Making a bootstrap see the offset charge of a circuit of four Josephson junctions on three islands

Superconducting islands 1, 2 and 3 and the ground, 0, are joined by the junctions 1–3, 2–0, 2–3 and 3–0. A junction of the default area, 1, has capacitance C and Josephson energy 0.5, in units of e²/2C. A further capacitance 0.5C joins each of 1–2 and 2–3. H = 4(n − g)ᵀc⁻¹(n − g) + V, where c is the capacitance matrix in units of C, nⱼ = −i ∂/∂φⱼ counts Cooper pairs, with no cut-off, the offset charges are g = (0.3, 0, 0.5), and
  V = −0.5 cos φ₂ − 0.5 cos φ₃ − 0.5 cos(φ₁ − φ₃) − 0.5 cos(φ₂ − φ₃).
Bound the ground energy E₀.

Bounds, including those on the charging energy, ε and the shift, are rounded outwards (lower ones down, upper ones up). Gaps and percentages come from the printed numbers.

Here c = [1.5, −0.5, −1; −0.5, 3, −1.5; −1, −1.5, 3.5], so the charging energy at g = 0 is (33n₁² + 26n₁n₂ + 30n₁n₃ + 17n₂² + 22n₂n₃ + 17n₃²)/7. With the offsets it is (825n₁² + 650n₁n₂ + 750n₁n₃ + 425n₂² + 550n₂n₃ + 425n₃² − 870n₁ − 470n₂ − 650n₃ + 293)/175. With uⱼ = exp(iφⱼ), n − g has the same commutators as n, so squares alone can't prove more than the ground energy at g = 0. But charges are integers, which makes each of these products P nonnegative:
  n₁(n₁ − 1), n₂(n₂ − 1), n₃(n₃ − 1), (n₁ + n₂)(n₁ + n₂ − 1), (n₁ + n₃)(n₁ + n₃ − 1), (n₂ + n₃)(n₂ + n₃ − 1), (n₁ − n₃)(n₁ − n₃ + 1), (n₁ − n₂)(n₁ − n₂ − 1), (n₂ − n₃)(n₂ − n₃ + 1), (n₁ + n₂ + n₃)(n₁ + n₂ + n₃ − 1)

Subtracting
  1.3n₁(n₁ − 1) + 0.1n₃(n₃ − 1) + 0.2(n₁ + n₃)(n₁ + n₃ − 1) + 0.3(n₁ + n₂ + n₃)(n₁ + n₂ + n₃ − 1)
leaves the charging energy (1020n₁² + 1090n₁n₂ + 1150n₁n₃ + 745n₂² + 890n₂n₃ + 640n₃² − 1110n₁ − 835n₂ − 1090n₃ + 586)/350, which is at least 0.3212 for all real n. Its offset can only raise the energy, so E₀ ≥ 0.3212 + min ε, where ε is the local energy of any exp F under (204n₁² + 218n₁n₂ + 230n₁n₃ + 149n₂² + 178n₂n₃ + 128n₃²)/70 + V. Take
  F = 0.19 cos φ₂ + 0.23 cos φ₃ + 0.26 cos(φ₁ − φ₃) + 0.27 cos(φ₂ − φ₃)
  ∂₁F = −0.26 sin(φ₁ − φ₃)
  ∂₂F = −0.19 sin φ₂ − 0.27 sin(φ₂ − φ₃)
  ∂₃F = −0.23 sin φ₃ + 0.26 sin(φ₁ − φ₃) + 0.27 sin(φ₂ − φ₃)
  ε = (−262624 − 15548 cos φ₁ − 182238 cos φ₂ − 172760 cos φ₃ − 169600 cos(φ₁ − φ₃) − 46332 cos(φ₁ − φ₂) + 53789 cos 2φ₂ + 77786 cos(φ₂ + φ₃) − 243186 cos(φ₂ − φ₃) + 67712 cos 2φ₃ + 19760 cos(φ₁ + φ₂ − φ₃) + 15548 cos(φ₁ − 2φ₃) − 19760 cos(φ₁ − φ₂ − φ₃) + 61560 cos(2φ₂ − φ₃) + 48438 cos(φ₂ − 2φ₃) + 68952 cos(2φ₁ − 2φ₃) + 46332 cos(φ₁ + φ₂ − 2φ₃) + 72171 cos(2φ₂ − 2φ₃))/1400000
A sum of squares proves ε ≥ −0.62, so E₀ ≥ −0.2988. On the charge states (0, −1, 1), (0, −1, 2), (0, 0, 0), (0, 0, 1), (0, 1, 0), (1, 0, 0),
  H = [2.36, −0.25, −0.25, −0.25, 0, 0; −0.25, 488/175, 0, −0.25, 0, 0; −0.25, 0, 293/175, −0.25, −0.25, 0; −0.25, −0.25, −0.25, 68/175, −0.25, −0.25; 0, 0, −0.25, −0.25, 248/175, 0; 0, 0, 0, −0.25, 0, 248/175],
and the vector (0.15, 0.11, 0.23, 1, 0.24, 0.2) gives E₀ ≤ 0.156.

Level L imposes ⟨O†O⟩ ≥ 0 on products of up to L of V's exponentials, or up to L − 1 and one charge, and ⟨O†PO⟩ ≥ 0 on products of up to L − 1. The duals are checked exactly. The gap is the distance to the best upper bound, relative to the shift E₀(g) − E₀(0) ≈ 0.324.

L | free moments | lower bound without P | with P | gap | seconds
1 | 38 | −0.45 | −0.24 | 0.97 | 0.06
2 | 340 | −0.2576 | 0.0595 | 0.042 | 10

A trial state with all |nⱼ| ≤ 9 gives E₀ ≤ 0.073. At g = 0, the last bound without P and a similar trial state put E₀(0) in [−0.2576, −0.2514], so the shift lies in [0.3109, 0.3306]. At level 2 the heaviest term with P is about 1.6 O†PO, with P = n₁(n₁ − 1) and O ≈ 1 − 0.1u₂u₃⁻¹ + 0.1u₂⁻¹u₃ − 0.1u₁⁻¹u₃, rounded to tenths and without any smaller terms.

kept at level 2 (selected cases) | lower bound | part of the full gain
no P | −0.2576 | 0%
only ⟨P⟩ ≥ 0 | −0.0277 | 72.5%
only single islands' P | 0.0268 | 89.7%
only P = n₁(n₁ − 1) | −0.0381 | 69.2%
only P = n₂(n₂ − 1) | −0.2576 | 0%
only P = n₃(n₃ − 1) | −0.1382 | 37.7%
only P = (n₁ + n₂)(n₁ + n₂ − 1) | −0.1892 | 21.6%
only P = (n₁ + n₃)(n₁ + n₃ − 1) | −0.2207 | 11.6%
only P = (n₂ + n₃)(n₂ + n₃ − 1) | −0.1147 | 45.1%
only P = (n₁ + n₂ + n₃)(n₁ + n₂ + n₃ − 1) | −0.1980 | 18.8%
everything | 0.0595 | 100%

The last optimum without P has ⟨n⟩ = g, and its least ⟨P⟩ is ⟨n₁(n₁ − 1)⟩ = −0.19, which no integer charge allows.

As the first offset varies:

g₁ | E₀, from level 2 and a trial state
0 | [0.032, 0.045]
0.1 | [0.020, 0.033]
0.2 | [0.015, 0.030]
0.4 | [0.153, 0.166]